Certified correlations of the spin-1 Heisenberg bond-alternating chain with three-site exchange

Each cell n ∈ ℤ has spins aₙ and bₙ of length 1 (ħ = 1), and

H = Σₙ [−aₙ·bₙ + bₙ·aₙ₊₁ + 0.25 ({aₙ·bₙ, bₙ·aₙ₊₁} + {bₙ·aₙ₊₁, aₙ₊₁·bₙ₊₁})],

where braces are an anticommutator. Bound the mean of O = aₙ·bₙ, averaged over n, in every ground state, and then other correlations.

Bounds are rounded outwards (lower ones down, upper ones up). Widths come from the printed bounds.

The spectrum of O runs from −2 to 1. A matrix-product state of bond dimension χ = 48 has energy at most U = −3.6844 per cell. A ground state of H is a trial state for H + tΣₙO, so if that operator's energy is at least L(t), then t⟨O⟩ ≥ L(t) − U.

For t = 1, that operator is the sum of the translates of

K = 0.5 b₁·a₂ + 0.5 b₂·a₃ + 0.115 {a₁·b₁, b₁·a₂} + 0.135 {a₂·b₂, b₂·a₃} + 0.135 {b₁·a₂, a₂·b₂} + 0.115 {b₂·a₃, a₃·b₃}.

The lowest sectors of K begin at −2.640 for total spin 0, −2.756 for 1 and −2.900 for 2. So ⟨O⟩ ≥ (−2.900 + 3.6844)/1 ≥ 0.784.

Averaged over translations, any state's density matrix on the consecutive sites a₁, b₁, a₂, b₂, a₃, b₃, a₄ (written a₁…a₄) has equal marginals on its first and last five spins. Minimizing the energy over all such matrices, at round values of t picked with hindsight from the optimization below, gives:

t | L(t) | ⟨O⟩
−10 | −13.562 | ≤ 0.988
−5 | −8.601 | ≤ 0.984
−2 | −5.661 | ≤ 0.989
0.5 | −3.313 | ≥ 0.742
1 | −2.884 | ≥ 0.800
2 | −2.179 | ≥ 0.752

With t optimized for each side, and shown rounded, the interval closes as follows. Each row rests on separate certificates, which are not printed. At infinite t, H drops out, which leaves a bound on O alone, such as an end of its spectrum. Widths are fractions of the operator's spectral range.

best cluster tried of each length, by L(0) | L(0) | best t (lower, upper) | ⟨O⟩ | width | time
a₁…b₂ | −4.083 | 1.667, −∞ | 0.659 to 1 | 11% | 0.3 s
a₁…a₃ | −3.851 | 1.46, −51 | 0.761 to 1 | 8.0% | 0.1 s
a₁…b₃ | −3.772 | 1.2, −4.0 | 0.793 to 0.984 | 6.4% | 0.2 s
a₁…a₄ | −3.764 | 1.159, −3.8 | 0.803 to 0.983 | 6.0% | 1 s

Without any U, a₁…a₄ allows −2 to 1; with U = −2.99999 (χ = 1), 0.413 to 1; with U = −3.485 (χ = 2), 0.666 to 1; with U = −3.653 (χ = 4), 0.777 to 0.990; with U = −3.672 (χ = 8), 0.792 to 0.986.

The same method bounds other means. The last two columns, from the density matrix that gives L(0) and from the trial state, are uncertified.

operator | spectral range | proved on a₁…a₄ | width | at L(0) | trial state
aₙ·bₙ | 3 | 0.803 to 0.983 | 6.0% | 0.916 | 0.899
bₙ·aₙ₊₁ | 3 | −1.699 to −1.403 | 9.9% | −1.562 | −1.548
{aₙ·bₙ, bₙ·aₙ₊₁} | 7 | −2.624 to −2.344 | 4.0% | −2.568 | −2.473
(aₙ·bₙ)² | 3 | 1 to 1.045 | 1.5% | 1.001 | 1.002
(bₙ·aₙ₊₁)² | 3 | 2.453 to 3.134 | 23% | 2.790 | 2.760
aₙ·aₙ₊₁ | 3 | −1.222 to −0.925 | 9.9% | −1.090 | −1.027
aₙ·bₙ₊₁ | 3 | −1.190 to −0.670 | 17% | −0.957 | −0.824
bₙ·aₙ₊₂ | 3 | 0.740 to 0.983 | 8.1% | 0.915 | 0.821
aₙ·aₙ₊₂ | 3 | 0.566 to 0.978 | 14% | 0.869 | 0.680

These averages over n have consequences. The spins bₙ and aₙ₊₁ are entangled for at least some n, as −1.403 < −1, the limit for separable states.